An exciton in a dielectric quantum well

Both carriers lie in the midplane of a slab of width L = 0.25, with 3/2 times its surroundings' permittivity, so v = 1/r + 2Σ 0.2ⁿ/√(r² + 0.0625n²) over n ≥ 1. In excitonic units the relative motion in the continuum plane has H = −½∇² + V, with V = −v. Enclose E, the second level with angular momentum m = 0.

Bounds are rounded outwards (lower ones down, upper ones up), and coefficients so as to lower each tangent and raise the parabola. Gaps and percentages come from the printed numbers.

Near 0, v ≈ 1/r + 1.785, and far out v ≈ 1.5/r − (15/512)/r³. Since V ≥ −1.5/r, the Coulomb level with one node, n = 3/2, gives E ≥ −1.5²/(2·1.5²) = −1/2. V is convex in 1/r, so it lies above its tangent at r = 1.6, −0.0124 − 1.47/r. Hence E ≥ −0.0124 − 1.47²/(2·1.5²) ≥ −0.4926. V is concave in r², so it lies below the parabola −0.3746 + 0.003467r² that touches at r = 6. Its frequency is ω = √0.006934, so E ≤ −0.3746 + 3ω ≤ −0.1247.

Some values, each from the unrounded v:
r | r·v | V | tangent | parabola
0.08 | 1.14 | −14.2 | −18.4 | −0.375
0.3 | 1.36 | −4.52 | −4.91 | −0.374
0.7 | 1.45 | −2.08 | −2.11 | −0.373
1 | 1.48 | −1.48 | −1.48 | −0.371
2 | 1.49 | −0.747 | −0.747 | −0.361
3 | 1.50 | −0.499 | −0.502 | −0.343
4 | 1.50 | −0.375 | −0.380 | −0.319
7 | 1.50 | −0.214 | −0.222 | −0.205
10 | 1.50 | −0.150 | −0.159 | −0.0279

Temple's E ≥ ⟨H⟩ − variance/(ρ − ⟨H⟩) needs a floor ρ under all but two levels of m = 0. The tangent at r = 4.3, with n = 5/2, gives −0.0008 − 1.496²/(2·2.5²) ≥ −0.1799. That is used as ρ.

Lehmann's and Ritz's bounds from (1 + (α − 2)r)exp(−αr), with a geometric sequence of α chosen afresh in each row. The moments (uncertified) are Ritz's, and the variance is that of the mixture with the highest Temple bound. Gaps are relative to the binding at the best upper bound.
functions | first α | ratio | ⟨r⟩ | ⟨v⟩ | variance | lower | upper | gap/binding | seconds, given the α
2 | 1 | 2 | 2.55 | 0.866 | 0.0020 | −0.4438 | −0.4361 | 0.018 | 0.07
3 | 1 | 2 | 2.54 | 0.877 | 4.6e-4 | −0.4380 | −0.4362 | 0.0041 | 0.03
4 | 0.9 | 1.5 | 2.65 | 0.844 | 4.3e-5 | −0.43725 | −0.43708 | 3.9e-4 | 0.04
6 | 0.9 | 1.5 | 2.65 | 0.845 | 5.7e-6 | −0.437109 | −0.437087 | 5.0e-5 | 0.06
9 | 0.6 | 1.5 | 2.65 | 0.845 | 3.1e-7 | −0.43709288 | −0.43709244 | 1.0e-6 | 0.08

So −0.43709288 ≤ E ≤ −0.43709244. Half of the variance comes from r < 0.52 with two functions, and from r < 8.6 with 9. Relative to the binding energy, the earlier lower bounds fall short of the best upper one by 14% (Coulomb) and 13% (tangent).

Varying L:
L | tangent | parabola | lower | upper
0.0875 | −0.501 | −0.1249 | −0.46407 | −0.46406
0.175 | −0.497 | −0.1248 | −0.44709 | −0.44708
0.25 | −0.4926 | −0.1247 | −0.43710 | −0.43709
0.35 | −0.4866 | −0.1246 | −0.42692 | −0.42691
0.7 | −0.4606 | −0.1238 | −0.40278 | −0.40277